Magnetization steps of spins 1/2 on an open chain of 12

All 12 sites have spin s = 1/2. H = Σ J Sᵢ·Sⱼ over 11 bonds:
J = 4 on 1–2, 2–3, 6–7, 10–11, 11–12
J = 1 on 3–4, 4–5, 5–6, 7–8, 8–9, 9–10
Bound the lowest energy E(S) of each total spin. With M the total Sᶻ, which M are provably the ground state's in H − hM?

Bounds on E(S) are rounded outwards (lower ones down, upper ones up), and the largest ε is rounded up. Gaps, steps and percentages come from the printed numbers.

The polarized state has E(6) = 5×1 + 6×0.25 = 6.5. A magnon Σ uᵢS⁻ᵢ lowers this by ε if εuᵢ = Σⱼ J sⱼ(uᵢ − uⱼ). Here Σⱼ J sⱼ is 2 on {1,12}, 4 on {2,11}, 2.5 on {3,6,7,10} and 1 on {4,5,8,9}, which leads to ε(ε⁵ − 11ε⁴ + (75/2)ε³ − (101/2)ε² + (101/4)ε − 3)(ε⁶ − 15ε⁵ + (159/2)ε⁴ − (361/2)ε³ + (687/4)ε² − 54ε + 2) = 0. The largest ε is just under 6.1015. Magnons are bosons whose hard cores and SᶻSᶻ repulsion (J > 0) only raise the energy, so E(6 − k) ≥ 6.5 − 6.1015k, and ε is the saturation field.

For S = 3, split H − 2M into solvable pieces, whose minima add up to a lower bound. S(A) sums the spins on the sites A, and a ⊗ b → c gives the sizes of two spins and of their sum. M′ is a piece's own M:
  S₁·S₂ − M′ is least at 1/2 ⊗ 1/2 → 0: −0.75 − 1×0 = −0.75; likewise S₁₁·S₁₂
  S₂·S₃ is least at 1/2 ⊗ 1/2 → 0: −0.75; likewise S₁₀·S₁₁
  S₃·S₄ − M′ is least at 1/2 ⊗ 1/2 → 0: −0.75 − 1×0 = −0.75; likewise S₉·S₁₀
  S₄·S₅ − M′ is least at 1/2 ⊗ 1/2 → 0: −0.75 − 1×0 = −0.75; likewise S₈·S₉
  2 S₆·S₇ is least at 1/2 ⊗ 1/2 → 0: 2×(−0.75) = −1.5
  3 S₂·S(1,3) − M′ is least at 1/2 ⊗ 1 → 1/2: 3×(−1) − 1×(1/2) = −3.5; likewise S₁₁·S(10,12)
  S₆·S(5,7) − M′ is least at 1/2 ⊗ 1 → 1/2: −1 − 1×(1/2) = −1.5; likewise S₇·S(6,8)
Bonds in several pieces get their full J: 3 + 1 = 4 on 1–2, 2–3; 2 + 2×1 = 4 on 6–7 (and bonds equivalent by symmetry). The pieces' fields total 2×1 = 2 on every site. The sum is −2×0.75 − 2×0.75 − 2×0.75 − 2×0.75 − 1.5 − 2×3.5 − 2×1.5 = −17.5, so at M = S, E(S) ≥ −17.5 + 2S.

A moment bound minimizes ⟨H⟩ requiring only ⟨O†O⟩ ≥ 0 for spin polynomials O of a given degree (at degree 3, scalars and vectors on connected sites), and that S² acts as S(S+1) in the moments used. From degree 2 it also uses two facts about a sector's lowest state: ⟨[H, Sᵢ·Sⱼ×Sₖ]⟩ = 0, and ⟨[O, [H, O]]⟩ ≥ 0 for O = Σ c Sᵢ·Sⱼ. At S = 3 the sizes are 36 (<0.1 s), 801 (1 s) and 1025 (2 s) moments. Certified bounds on E(S), with the pieces retuned for each S:
S | multiplets | magnons ≥ | pieces ≥ | degree 1 ≥ | degree 2 ≥ | degree 3 ≥ | trial ≤
5 | 11 | 0.398 | 0.000 | −12.388 | 0.398 | 0.398 | 0.399
4 | 54 | −5.703 | −6.500 | −15.100 | −5.703 | −5.703 | −5.702
3 | 154 | −11.805 | −11.500 | −17.076 | −10.275 | −10.275 | −10.274
2 | 275 | −17.906 | −12.900 | −18.444 | −11.654 | −11.617 | −11.595
1 | 297 | −24.008 | −13.500 | −19.226 | −12.851 | −12.850 | −12.849
0 | 132 | −30.109 | −13.500 | −19.501 | −12.893 | −12.892 | −12.891

Relative to the spectrum's width, about 6.5 + 12.891 = 19.391, the worst gaps to the trial energies are 89% for magnons (at S = 0), 6.7% for pieces (at S = 2), 66% for degree 1 (at S = 5), 0.30% for degree 2 (at S = 2) and 0.11% for degree 3 (at S = 2).

M = S is lowest wherever its trial energy − hS is below the lower bound − hS′ of every other spin S′. That proves these steps below saturation:
  M = 0 between h = 0 and −12.85 + 12.891 = 0.041
  M = 1 between h = −12.849 + 12.892 = 0.043 and −11.617 + 12.849 = 1.232
  M = 2 between h = −11.595 + 12.85 = 1.255 and −10.275 + 11.595 = 1.32
  M = 3 between h = −10.274 + 11.617 = 1.343 and −5.703 + 10.274 = 4.571
  M = 4 between h = −5.702 + 10.275 = 4.573 and 0.398 + 5.702 = 6.1
The widest of these, at 1/2 of the full M, spans 53% of the saturation field. The table leaves M = 5 undecided. The graph is bipartite, so Lieb–Mattis gives S = 0 at h = 0 without any numerics.